Bose–Hubbard model on the strained honeycomb lattice at filling 1

Each site of the infinite strained honeycomb lattice (zigzag chains, joined by vertical bonds) holds any number of bosons, n = b†b. A site has 2 zigzag bonds and 1 vertical bond.
H = −Σ_zigzag K_ij − ¼ Σ_vertical K_ij + Σ u_i, with K_ij = b_i†b_j + h.c. and u = n(n − 1).
Bound e, the lowest energy per site at mean density ⟨n⟩ = 1.

Bounds and percentage ranges are rounded outwards (lower ends down, upper ends up). Gaps and other percentages come from the printed numbers.

Anderson's bound writes H as a sum of overlapping cluster Hamiltonians h, each at least its lowest level. A chemical potential handles the density: replacing u by v = u + 0.5n shifts e by 0.5. Each h conserves N = Σ n, so small N can be diagonalized (levels at or near the minimum are rounded down, to certified floors). For the tail of large N, h is bounded by a sum of one-site floors, since ±K_ij ≤ n_i + n_j.
A zigzag bond has h = −K₁₂ + (4/9)(v₁ + v₂). On |1, 1⟩, |2, 0⟩ (symmetrized) it is [4/9, −2; −2, 4/3]. For N = 0…4 the lowest levels are 0, −0.778, −1.1599, −1.118, −0.648. For whole n the floor is (4/9)n² − (11/9)n ≥ n − 8/3 on each end, so h ≥ N − 16/3, which is at least −0.3334 from N = 5 on.
A vertical bond has 1/4 times the h of a zigzag bond.
So e ≥ −0.5 − 1.1599 + 1/2 × (−0.29) ≥ −1.805.

Trial states bound e from above. The best Gutzwiller product of one-site states that was found has probabilities P(0), P(1), … ≈ 0.271, 0.493, 0.204, 0.030, 0.002, <0.001, … with |⟨b⟩| = 0.97. From its unrounded amplitudes, on-site energy 0.6157 and hopping −2.1015 give e ≤ −1.485. Products of clusters of 2 sites, holding 1/2 of the zigzag bonds, give −1.506. Those of 4 sites, holding 3/4 of the zigzag bonds, give −1.522.

In the table, a cluster's bonds first have equal weights within a class, each with its share of its ends. Then each u, n and bond gets its own weight. The chemical potential is optimized for every entry. Sectors up to the listed N are certified one by one, on symmetric states, which hold the lowest level by Perron–Frobenius. A star is all the bonds at one site. A double star is a bond and every bond that touches it. Gaps from the reweighted bounds to −1.522 are relative to T = 2.10, the size of the hopping energy in the cluster product.
clusters | sites | N ≤ | states in the largest sector | e ≥ (equal) | e ≥ (reweighted) | gap | seconds
bonds | 2, 2 | 24 | 13 | −1.805 | −1.805 | 13% | 0.1
stars | 4 | 21 | 1078 | −1.644 | −1.638 | 5.5% | 2
double stars | 6, 6 | 18 | 16852 | −1.617 | −1.600 | 3.7% | 8
hexagons | 6 | 15 | 3936 | −1.623 | −1.622 | 4.8% | 0.8

Once averaged over the lattice's symmetries, a state has the same ⟨n⟩, ⟨u⟩ and ⟨K⟩ throughout each class, and reweighting exploits that. The optimum of the equally weighted double stars has these uncertified averages (leaving out a cluster whose bonds' best weights are nearly 0, where any missing share lies):
part | averages | its best share of the class's u or K
α: 2 sites of degree 3 | ⟨n⟩ = 1.00, ⟨u⟩ = 0.546 | 0.77
β: 2 sites of degree 1 | ⟨n⟩ = 0.99, ⟨u⟩ = 0.459 | 0.03
γ: 2 sites of degree 1 | ⟨n⟩ = 1.01, ⟨u⟩ = 0.517 | 0.19
1 zigzag bond α–α | ⟨K⟩ = 1.87 | 0.47
2 vertical bonds α–β | ⟨K⟩ = 1.83 | 0.99
2 zigzag bonds α–γ | ⟨K⟩ = 1.93 | 0.52
After reweighting, ⟨u⟩ = 0.532 on sites, ⟨K⟩ = 1.90 on zigzag bonds and ⟨K⟩ = 1.82 on vertical bonds. Leaving the weights of n, of u or of the bonds unoptimized gives −1.606, −1.612 or −1.614. With all weights free, also making equivalent sites agree on every P(n) up to n = 4 adds nothing visible. Thus −1.600 ≤ e ≤ −1.522, and the Gutzwiller bound is too high by 1.7% to 5.5% of T.

With the hopping scaled by s, using reweighted hexagons:
s | e ≥ | Gutzwiller e ≤ | its largest |⟨b⟩|
1/4 | −0.169 | −0.072 | 0.73
1/2 | −0.593 | −0.479 | 0.91
3/4 | −1.096 | −0.968 | 0.95
5/4 | −2.160 | −2.016 | 0.98
3/2 | −2.704 | −2.555 | 0.98
2 | −3.803 | −3.647 | 0.99
As e is concave in s, the true hopping energy at s = 1 is at least (−3.803 + 1.522)/1 = −2.281 and at most (−1.522 + 0.593)/0.5 = −1.858.